An acceptor in a spherical valence band under uniaxial strain

The Luttinger parameters are γ₁ = 1 and γ₂ = γ₃ = 0.1. With spin-3/2 matrices J, in effective atomic units, H = 0.625p² − 0.1(p·J)² − J_z² − 1/r. Enclose E, the lowest level with F_z = L_z + J_z = 5/2 and odd parity, in the 3D continuum.

Bounds are rounded outwards (lower ones down, upper ones up). Gaps and percentages come from the printed numbers.

The bands' inverse masses are 0.8 and 1.2. At p = 0 the states J_z = 3/2, 1/2, −1/2, −3/2 have energies −2.25, −0.25, −0.25 and −2.25, so the lowest edge is E₀ = −2.25. The kinetic energy is ½p·Gp for a 12×12 matrix G, whose symmetric choice has eigenvalues 0.6 (×4), 1.1 (×6) and 1.5 (×2). The momenta commute, so 0.2iε_abc J_c can be added to G_ab for free, which makes them 0.8 (×10) and 2 (×2).

The kinetic energy is at least 0.4p², and the sector's lowest Coulomb level has n = 2, so E ≥ −1/(2·0.8·2²) − 2.25 ≥ −2.4063. From above, the trial function r e^(−λr) with nℓ, m, spin = 2p, 1, 3/2 has ⟨H⟩ = 0.52λ² − 0.5λ − 2.25, and λ = 0.48 gives E ≤ −2.3701.

To prove E ≥ ε, show that H − ε has no negative eigenvalue. For a share t of the kinetic energy, write H − ε = [t(p² + λ²)/2 − 1/r] + W. The bracket is diagonal in the Sturmians, which are Coulomb functions with the common exponent λ and ⟨1/r⟩ = 1. Its entries are tλn − 1, with n = radial nodes + ℓ + 1, so only the first few are negative. W is a sum of squares ‖Xψ‖². Projecting each Xψ on a few Sturmians can only lower it, and leaves a finite matrix (Bazley–Fox).

Take t = 0.79, λ = 0.58 and ε = −2.3829, so that W = ½p·(G − 0.79)p + diag(0.000022, 2.000022, 2.000022, 0.000022). Drop the last term, which is positive. Let c₁ to c₆ be ψ's coefficients on (nℓ, m, spin) = (2p, 1, 3/2), (3p, 1, 3/2), (4p, 1, 3/2), (4f, 3, −1/2), (4f, 2, 1/2), (4f, 1, 3/2). The bracket is nonnegative on all others, and on these it gives
  −0.0836c₁² + 0.3746c₂² + 0.8328c₃² + 0.8328c₄² + 0.8328c₅² + 0.8328c₆².
Projected on n ≤ 3, the term in p·(G − t)p adds
  0.1212(c₁ + 0.007979c₂ − 0.3112c₃ + (45√3/94)c₄ − (45√2/94)c₅ + (9√15/94)c₆)²
  + 0.002892(c₂ + (√10/5)c₃ − (4√3/25)c₄ + (4√2/25)c₅ − (4√15/125)c₆)²
  + 0.001450(c₃)²
  + 0.007830(c₄ − (4√6/27)c₅ + (4√5/45)c₆)²
  + 0.005639(c₅ − (4√30/175)c₆)²
  + 0.004648(c₆)².
The sum has the diagonal 0.0376, 0.377, 0.847, 0.924, 0.895, 0.855. Eliminating c₆ down to c₁ gives the pivots 0.855, 0.894, 0.917, 0.845, 0.377, 0.018. With no negative pivots, E ≥ −2.3829.

Now every square is projected on n ≤ N + 1 and ℓ ≤ max ℓ + 1. The upper bound is Rayleigh–Ritz's on n ≤ N, with its own λ, and both are checked in interval arithmetic.
N | max ℓ | functions | λ | t | lower | upper | gap/binding | seconds, given λ
2 | 1 | 1 | 0.6 | 0.71 | −2.3792 | −2.3700 | 0.076 | 0.1
3 | 2 | 2 | 0.55 | 0.79 | −2.3734 | −2.3701 | 0.027 | 0.1
4 | 3 | 6 | 0.8 | 0.37 | −2.37162 | −2.37105 | 0.0047 | 0.2
6 | 5 | 18 | 0.8 | 0.37 | −2.371282 | −2.371188 | 7.8e-4 | 0.2
8 | 6 | 34 | 1 | 0.24 | −2.3712294 | −2.3712173 | 1.0e-4 | 0.1
11 | 7 | 74 | 1 | 0.24 | −2.3712222 | −2.37121957 | 2.2e-5 | 0.1
15 | 8 | 122 | 1.2 | 0.16 | −2.37122016 | −2.371219844 | 2.6e-6 | 0.2
21 | 9 | 242 | 1.5 | 0.1 | −2.371219893 | −2.371219866 | 2.2e-7 | 0.4
The binding energy obeys 0.121219866 ≤ E₀ − E ≤ 0.121219893, and relative gaps use its lower end. The earlier lower bounds fall short of the best upper one by 29% (heaviest mass) and 9.6% (the worked projection).

Keeping only the lowest angular momenta, at N = 11 and the same λ, with t searched afresh:
max ℓ | its weight in ψ at N = 21 (uncertified) | lower | upper
1 | 0.9959 | −2.3801 | −2.3701
3 | 0.0040 | −2.371239 | −2.3712149
5 | 1.4e-5 | −2.3712222 | −2.37121955

The best Ritz function's moments (uncertified), with the first trial's in brackets, are ⟨1/r⟩ ≈ 0.243 (0.240), ⟨r⟩ ≈ 5.15 (5.21), ⟨p²⟩ ≈ 0.238 (0.230), ⟨J_z⟩ ≈ 1.50 (1.50) and ⟨J_z²⟩ ≈ 2.25 (2.25).

Varying the coefficient of J_z²:
coefficient of J_z² | E₀ | binding at least | at most
0 | 0 | 0.12568 | 0.12570
−0.5 | −1.125 | 0.12156 | 0.12159
−1 | −2.25 | 0.12121 | 0.12122
−2 | −4.5 | 0.12101 | 0.12102
−4 | −9 | 0.12089 | 0.12091

The sector's lowest level of H + gJ_z² is concave in g, and its slope is the mean ⟨J_z²⟩. So the chords between lower bounds at ±g and E ≤ −2.371219866 enclose that mean.
g | lower at g | lower at −g | mean ≥ | ≤
0.3 | −1.696379743 | −3.046126696 | 2.24946 | 2.24969
0.03 | −2.303731975 | −2.438708430 | 2.249596 | 2.249619
0.003 | −2.364471073 | −2.377968720 | 2.249597 | 2.249618